Cutting an acyclic C₁₂H₁₄ dianion into fragments: lower bounds in the Hubbard model

The neutral parent is C₁₂H₁₄, with the SMILES [CH2]C(=C)C(C([CH2])=C)=C(C=C)C=C. Its 12 carbons, numbered in that order, have one π orbital each, and the 11 bonds are 1–2–3, 4–5–6, 8–9–10, 11–12, 2–4, 4–8, 5–7 and 8–11. The Hamiltonian is H = −t Σ hᵢⱼ + U Σ nᵢ↑nᵢ↓, where hᵢⱼ = Σσ (c†ᵢσ cⱼσ + h.c.) hops along a bond. Here t = 1 and U = 12, so energies are in units of t.

We bound E₀, the lowest energy of this finite lattice model with 14 π electrons, using interacting pieces of at most six atoms.

Bounds are rounded outwards (lower ones down, upper ones up). Gaps and percentages come from the printed numbers.

From above, the best determinant found, with Sᶻ = 3, gives 19.765 and a Lanczos vector of spin 0 over 627,264 determinants gives E₀ ≤ 18.377, with a hopping energy of −7.17. For a lower bound, put xᵢ = nᵢ − 1 and qᵢ = xᵢ²/2. Since Σxᵢ = 2, the on-site terms equal 12Σqᵢ + 12, and any multiple μ(Σxᵢ − 2) can be subtracted. If H is cut into pieces, E₀ is at least the sum of their lowest eigenvalues, each taken over all electron numbers N and spins S (Anderson's bound).

Start with the bonds. Each term is shared equally among those of the 11 pieces that contain it. Here μ = 5.4, which leaves a constant of 22.8. Like pieces share a row.

piece | how many | N, S | energy ≥
−h₁₂ + 12q₁ + 4q₂ − 5.4x₁ − 1.8x₂ | 4 | 3, 1/2 | −0.620
−h₂₄ + 4(q₂ + q₄) − 1.8(x₂ + x₄) | 3 | 2, 0 | −0.829
−h₈₉ + 4q₈ + 6q₉ − 1.8x₈ − 2.7x₉ | 2 | 3, 1/2 | −0.752
−h₉,₁₀ + 6q₉ + 12q₁₀ − 2.7x₉ − 5.4x₁₀ | 2 | 3, 1/2 | −0.562

So E₀ ≥ 22.8 − 4×0.620 − 3×0.829 − 2×0.752 − 2×0.562 = 15.205. The pieces' ground states disagree: ⟨q₂⟩ is 0.073 in {2, 4} but 0.299 in {2, 3} (the symmetry-averaged trial state has 0.132). Moving a little of a term to the piece where it contributes the higher energy raises the sum.

The next table tunes the shares, then adds a free-electron piece that spans the whole graph (its minimum is −Σ|one-electron levels|), and then lets overlapping pieces trade terms Sᵢ·Sⱼ, xᵢxⱼ and longer hops that cancel in the sum. Each entry has its own tuned μ. A piece that lies inside a larger one is dropped.

pieces | how many | atoms in each | equal | tuned | free piece | trades | gap/hopping energy | seconds
bonds | 11 | 2 | 15.450 | 15.546 | 15.666 | 15.666 | 38% | 1.1
stars (an atom and its neighbours) | 6 | 3–4 | 17.177 | 17.735 | 17.735 | 17.764 | 8.5% | 2.3
connected triples | 14 | 3 | 16.436 | 17.027 | 17.027 | 17.153 | 17% | 4.1
connected sets of four | 20 | 4 | 16.450 | 17.758 | 17.759 | 17.837 | 7.5% | 7.4
bonds with all their neighbours | 5 | 5–6 | 16.965 | 18.020 | 18.020 | 18.138 | 3.3% | 19

For the bonds with all their neighbours, the three steps remove 75%, 0% and 8% of the equal shares' gap.

Here is a whole certificate on the bonds with all their neighbours, with the shares from the column “tuned” rounded. Here μ = 4.8, which leaves a constant of 21.6. One piece is left with no terms. Copies are images under the symmetries of H. A piece's slack is its mean in the symmetry-averaged trial state less its bound.

piece | copies | N, S | energy ≥ | slack
−(h₁₂ + h₂₃) − 0.8h₂₄ − 0.2h₄₅ − 0.3h₄₈ + 12(q₁ + q₃) + 11.4q₂ + 5.5q₄ + 0.6q₅ + 0.8q₈ − 4.8(x₁ + x₃) − 4.6x₂ − 2.2x₄ − 0.2x₅ − 0.4x₈ | 2 | 7, 1/2 | −1.068 | 0.105
−0.2(h₄₈ + h₈,₁₁) − 0.8h₈₉ − h₉,₁₀ + 0.5q₄ + 5.2q₈ + 11.1q₉ + 12q₁₀ + 0.9q₁₁ − 0.2x₄ − 2x₈ − 4.5x₉ − 4.8x₁₀ − 0.3x₁₁ | 2 | 6, 0 | −0.737 | 0.088

So E₀ ≥ 21.6 − 2×1.068 − 2×0.737 = 17.990. The slacks of all copies add up to 0.386, which is this certificate's gap up to rounding, and 54% of that lies in the piece on {1, 2, 3, 4, 5, 8} and its image. The best entry in the table of all the cuts gives 18.138 ≤ E₀ ≤ 18.377.